Conserved strings in an Ising model with transverse fields on some sites on the complete bipartite graph of 3 + 3 sites

Each site has a spin ½ with Pauli matrices X, Y, Z, and a string is a product of these. Find the lowest eigenvalue E₀, and the next, of
  (a) H = Z₁Z₄ + Z₁Z₅ + Z₁Z₆ + Z₂Z₄ + Z₂Z₅ + Z₂Z₆ + Z₃Z₄ + Z₃Z₅ + Z₃Z₆ − X₃
  (b) H = 3Z₁Z₄ + 3Z₁Z₅ + 3Z₁Z₆ + 3Z₂Z₄ + 3Z₂Z₅ + 3Z₂Z₆ + 3Z₃Z₄ + 3Z₃Z₅ + 3Z₃Z₆ − X₁ − X₂
  (c) H = 3Z₁Z₄ + 4Z₁Z₅ + 4Z₁Z₆ + 4Z₂Z₄ + 4Z₂Z₅ + 3Z₂Z₆ + 4Z₃Z₄ + 3Z₃Z₅ + 4Z₃Z₆ − 3X₄

Lower bounds are rounded down. Percentages come from the rounded numbers as printed.

(a) A sum Σ aP of mutually anticommuting strings squares to Σ a², so it is at least −√(Σ a²). Splitting the terms into such groups,
  −X₃ + Z₃Z₄ ≥ −√(1 + 1) = −√2
  Z₁Z₄ + Z₂Z₄ + Z₁Z₅ + Z₂Z₅ + Z₃Z₅ + Z₁Z₆ + Z₂Z₆ + Z₃Z₆ ≥ −8 (term by term)
and E₀ ≥ −8 − √2 ≥ −9.4143.

The independent strings q₁ = Z₁Z₄, q₂ = Z₂Z₄, q₃ = Z₁Z₅ and q₄ = Z₁Z₆ commute with each other and with every term, so each can be set to ±1. Since Z₃Z₅ = q₁q₃·Z₃Z₄, Z₃Z₆ = q₁q₄·Z₃Z₄, Z₁Z₄ = q₁, Z₁Z₅ = q₃, Z₁Z₆ = q₄, Z₂Z₄ = q₂, Z₂Z₅ = q₁q₂q₃, Z₂Z₆ = q₁q₂q₄,
  H = q₁ + q₃ + q₄ + q₂ + q₁q₂q₃ + q₁q₂q₄ + (1 + q₁q₃ + q₁q₄)Z₃Z₄ − X₃.
Here Z₃Z₄ and X₃ anticommute. In a sector their sum is traceless, and gives a square root with either sign.

Each row is a sector. Its lowest level is the constant, if any, minus the length of each vector of coefficients.
q₁ q₂ q₃ q₄ | constant | coefficients of Z₃Z₄, X₃ | lowest level
+ + + + | 6 | (3, −1) | 6 − √10 ≈ 2.838
+ + + − | 2 | (1, −1) | 2 − √2 ≈ 0.586
+ + − + | 2 | (1, −1) | 2 − √2 ≈ 0.586
+ + − − | −2 | (−1, −1) | −2 − √2 ≈ −3.414
+ − + + | 0 | (3, −1) | −√10 ≈ −3.162
+ − + − | 0 | (1, −1) | −√2 ≈ −1.414
+ − − + | 0 | (1, −1) | −√2 ≈ −1.414
+ − − − | 0 | (−1, −1) | −√2 ≈ −1.414
− + + + | 0 | (−1, −1) | −√2 ≈ −1.414
− + + − | 0 | (1, −1) | −√2 ≈ −1.414
− + − + | 0 | (1, −1) | −√2 ≈ −1.414
− + − − | 0 | (3, −1) | −√10 ≈ −3.162
− − + + | 2 | (−1, −1) | 2 − √2 ≈ 0.586
− − + − | −2 | (1, −1) | −2 − √2 ≈ −3.414
− − − + | −2 | (1, −1) | −2 − √2 ≈ −3.414
− − − − | −6 | (3, −1) | −6 − √10 ≈ −9.162

Each choice of the q's and of the roots' signs holds two states. So E₀ = −6 − √10 ≈ −9.1623, with two states. The next level is −2 − √2, and the gap is 4 − √2 + √10 ≈ 5.7481. The first bound was 2.8% too low.

(b) Grouping the terms,
  −X₁ + 3Z₁Z₄ ≥ −√(1 + 9) = −√10
  −X₂ + 3Z₂Z₄ ≥ −√(1 + 9) = −√10
  3Z₃Z₄ + 3Z₁Z₅ + 3Z₂Z₅ + 3Z₃Z₅ + 3Z₁Z₆ + 3Z₂Z₆ + 3Z₃Z₆ ≥ −21 (term by term)
and E₀ ≥ −21 − 2√10 ≥ −27.3246.

The independent strings q₁ = Z₃Z₄, q₂ = Z₃Z₅ and q₃ = Z₃Z₆ commute with each other and with every term, so each can be set to ±1. Since Z₁Z₅ = q₁q₂·Z₁Z₄, Z₁Z₆ = q₁q₃·Z₁Z₄, Z₂Z₅ = q₁q₂·Z₂Z₄, Z₂Z₆ = q₁q₃·Z₂Z₄, Z₃Z₄ = q₁, Z₃Z₅ = q₂, Z₃Z₆ = q₃,
  H = 3q₁ + 3q₂ + 3q₃ + (3 + 3q₁q₂ + 3q₁q₃)Z₁Z₄ − X₁ + (3 + 3q₁q₂ + 3q₁q₃)Z₂Z₄ − X₂.
Here Z₁Z₄ and X₁ anticommute, and Z₂Z₄ and X₂ anticommute, while the two groups commute. In a sector both groups and their product are traceless, so each gives a square root with either sign.

q₁ q₂ q₃ | constant | coefficients of Z₁Z₄, X₁ | coefficients of Z₂Z₄, X₂ | lowest level
+ + + | 9 | (9, −1) | (9, −1) | 9 − 2√82 ≈ −9.111
+ + − | 3 | (3, −1) | (3, −1) | 3 − 2√10 ≈ −3.325
+ − + | 3 | (3, −1) | (3, −1) | 3 − 2√10 ≈ −3.325
+ − − | −3 | (−3, −1) | (−3, −1) | −3 − 2√10 ≈ −9.325
− + + | 3 | (−3, −1) | (−3, −1) | 3 − 2√10 ≈ −3.325
− + − | −3 | (3, −1) | (3, −1) | −3 − 2√10 ≈ −9.325
− − + | −3 | (3, −1) | (3, −1) | −3 − 2√10 ≈ −9.325
− − − | −9 | (9, −1) | (9, −1) | −9 − 2√82 ≈ −27.111

Each choice of the q's and of the roots' signs holds two states. So E₀ = −9 − 2√82 ≈ −27.1108, with two states. The next level is −3 − 2√10, and the gap is 6 − 2√10 + 2√82 ≈ 17.7862. The first bound was 0.79% too low.

(c) Grouping the terms,
  −3X₄ + 4Z₂Z₄ ≥ −√(9 + 16) = −5
  3Z₁Z₄ + 4Z₃Z₄ + 4Z₁Z₅ + 4Z₂Z₅ + 3Z₃Z₅ + 4Z₁Z₆ + 3Z₂Z₆ + 4Z₃Z₆ ≥ −29 (term by term)
and E₀ ≥ −34.

The independent strings q₁ = Z₁Z₂, q₂ = Z₁Z₃, q₃ = Z₁Z₅ and q₄ = Z₁Z₆ commute with each other and with every term, so each can be set to ±1. Since Z₂Z₄ = q₁·Z₁Z₄, Z₃Z₄ = q₂·Z₁Z₄, Z₁Z₅ = q₃, Z₁Z₆ = q₄, Z₂Z₅ = q₁q₃, Z₂Z₆ = q₁q₄, Z₃Z₅ = q₂q₃, Z₃Z₆ = q₂q₄,
  H = 4q₃ + 4q₄ + 4q₁q₃ + 3q₁q₄ + 3q₂q₃ + 4q₂q₄ + (3 + 4q₁ + 4q₂)Z₁Z₄ − 3X₄.
Here Z₁Z₄ and X₄ anticommute. In a sector their sum is traceless, and gives a square root with either sign.

q₁ q₂ q₃ q₄ | constant | coefficients of Z₁Z₄, X₄ | lowest level
+ + + + | 22 | (11, −3) | 22 − √130 ≈ 10.598
+ + + − | 0 | (11, −3) | −√130 ≈ −11.402
+ + − + | 0 | (11, −3) | −√130 ≈ −11.402
+ + − − | −22 | (11, −3) | −22 − √130 ≈ −33.402
+ − + + | 8 | (3, −3) | 8 − 3√2 ≈ 3.757
+ − + − | 2 | (3, −3) | 2 − 3√2 ≈ −2.243
+ − − + | −2 | (3, −3) | −2 − 3√2 ≈ −6.243
+ − − − | −8 | (3, −3) | −8 − 3√2 ≈ −12.243
− + + + | 8 | (3, −3) | 8 − 3√2 ≈ 3.757
− + + − | −2 | (3, −3) | −2 − 3√2 ≈ −6.243
− + − + | 2 | (3, −3) | 2 − 3√2 ≈ −2.243
− + − − | −8 | (3, −3) | −8 − 3√2 ≈ −12.243
− − + + | −6 | (−5, −3) | −6 − √34 ≈ −11.831
− − + − | 0 | (−5, −3) | −√34 ≈ −5.831
− − − + | 0 | (−5, −3) | −√34 ≈ −5.831
− − − − | 6 | (−5, −3) | 6 − √34 ≈ 0.169

Each choice of the q's and of the roots' signs holds two states. So E₀ = −22 − √130 ≈ −33.4018, with two states. The next level is −8 − 3√2, and the gap is 14 − 3√2 + √130 ≈ 21.1591. The first bound was 1.8% too low.